The order of the low levels of BHeH⁶⁺ (isosceles triangle with apex angle 90°, R = 1 bohr)

Two electrons move in the continuum around fixed nuclei: B and H are each a distance R from He, at an angle of 90°, where R = 1. In atomic units Ĥ = h₁ + h₂ + 1/r₁₂, with h = −∇²/2 − 5/r_B − 2/r_He − 1/r_H. Energies omit the nuclear repulsion, 2/1 + 10/1 + 5/1.414 ≈ 15.536. The point group is Cs, with B at (0.40, 0, 0), He at (−0.55, −0.32, 0) and H at (−0.87, 0.63, 0). Levels are numbered 1¹A′, 2¹A′, … in each sector. How much of their order can be proved?

Bounds are rounded outwards (lower ones down, upper ones up). Gaps come from the printed numbers.

The states of h below −1.48 are counted by the eigenvalues above 1 of its Birman–Schwinger kernel. Expanding that in 1950 Sturmians, with a bound on the rest, shows that eigenvalue number 31 is at most 0.976, so there are only 30: 20×a′ + 10×a″. Gaussian orbitals |i⟩ approximate those, and 5×a′ + 2×a″ more allow for correlation. Bounds on their residuals prove h ≥ Σ eᵢ|i⟩⟨i| − 1.48(1 − P), where P projects on all 37. These are the main ones used below, with their radius about the centre of charge, their mean inverse distance from each kind of centre (which shows where they sit) and their e:

orbital | √⟨r²⟩ | ⟨1/r_B⟩ | ⟨1/r_He⟩ | ⟨1/r_H⟩ | e
1a′ | 0.513 | 4.98 | 1.02 | 0.72 | −15.243
2a′ | 0.801 | 1.28 | 2.31 | 1.07 | −7.669
3a′ | 0.993 | 1.27 | 1.00 | 0.99 | −5.717
1a″ | 0.990 | 1.34 | 0.95 | 0.71 | −5.527
4a′ | 1.3 | 1.34 | 0.68 | 0.55 | −4.914
5a′ | 1.3 | 1.05 | 1.07 | 1.06 | −4.040

Without repulsion a configuration has its bare energy, the sum of its e. A state with an electron outside P is only known to lie above −15.243 − 1.48 = −16.723, a ceiling on every bound from these orbitals. Bazley's projection restores part of the repulsion: by Cauchy–Schwarz, 1/r₁₂ is at least the operator that is (Q r₁₂ Q)⁻¹ on a set Q of configurations and 0 elsewhere, so that replacement lowers every level. Here Q holds all 1369 products, and the true Ĥ in the same space gives upper bounds (24 s). Each gap is relative to the level's distance below the one-electron ion at −15.232.

level | leading configuration (uncertified) | its bare energy | lower | upper | gap
1¹A′ | (1a′)² 98% | −15.243 − 15.243 = −30.486 | −27.814 | −27.502 | 2.5%
1³A′ | 1a′ 2a′ 99% | −15.243 − 7.669 = −22.912 | −21.868 | −21.831 | 0.56%
2¹A′ | 1a′ 2a′ 98% | −15.243 − 7.669 = −22.912 | −21.731 | −21.649 | 1.3%
2³A′ | 1a′ 3a′ 97% | −15.243 − 5.717 = −20.960 | −19.897 | −19.859 | 0.82%
3¹A′ | 1a′ 3a′ 95% | −15.243 − 5.717 = −20.960 | −19.817 | −19.751 | 1.5%
1³A″ | 1a′ 1a″ 98% | −15.243 − 5.527 = −20.770 | −19.655 | −19.614 | 0.94%
1¹A″ | 1a′ 1a″ 95% | −15.243 − 5.527 = −20.770 | −19.557 | −19.482 | 1.8%
3³A′ | 1a′ 4a′ 97% | −15.243 − 4.914 = −20.157 | −19.151 | −19.118 | 0.85%
4¹A′ | 1a′ 4a′ 94% | −15.243 − 4.914 = −20.157 | −19.034 | −18.953 | 2.2%
4³A′ | 1a′ 5a′ 84% | −15.243 − 4.040 = −19.283 | −18.469 | −18.424 | 1.4%
5¹A′ | 1a′ 5a′ 71% | −15.243 − 4.040 = −19.283 | −18.401 | −18.316 | 2.8%

The same calculation puts every other level at −18.313 or above, so exactly 6·1 + 5·3 = 21 states lie lower, counting each level's spin and spatial degeneracy. The proved order is 1¹A′ < 1³A′ < 2¹A′ < 2³A′ < 3¹A′ < 1³A″ < 1¹A″ < 3³A′ < 4¹A′ < 4³A′ < 5¹A′.

Separate Temple–Lehmann bounds with correlated Gaussians narrow 1¹A′ to [−27.5177545, −27.5176669], 1³A′ to [−21.834615, −21.834157], 2¹A′ to [−21.6585, −21.6573] and 1³A″ to [−19.61992, −19.61876].

Where one configuration makes up at least half of both a triplet and a singlet of the same symmetry, the best of these enclosures test Hund's rule. The means are those of the pure configuration in each spin:

configuration | levels | ⟨r₁₂⟩ | ⟨1/r₁₂⟩ | singlet − triplet | lower level
1a′ 2a′ | 1³A′, 2¹A′ | 1.05, 1.00 | 1.09, 1.30 | [0.175657, 0.177315] | triplet
1a′ 3a′ | 2³A′, 3¹A′ | 1.04, 0.988 | 1.15, 1.32 | [0.042, 0.146] | triplet
1a′ 1a″ | 1³A″, 1¹A″ | 0.998, 0.937 | 1.20, 1.40 | [0.06176, 0.13792] | triplet
1a′ 4a′ | 3³A′, 4¹A′ | 1.11, 1.08 | 1.07, 1.30 | [0.084, 0.198] | triplet
1a′ 5a′ | 4³A′, 5¹A′ | 1.42, 1.40 | 0.902, 1.05 | [0.023, 0.153] | triplet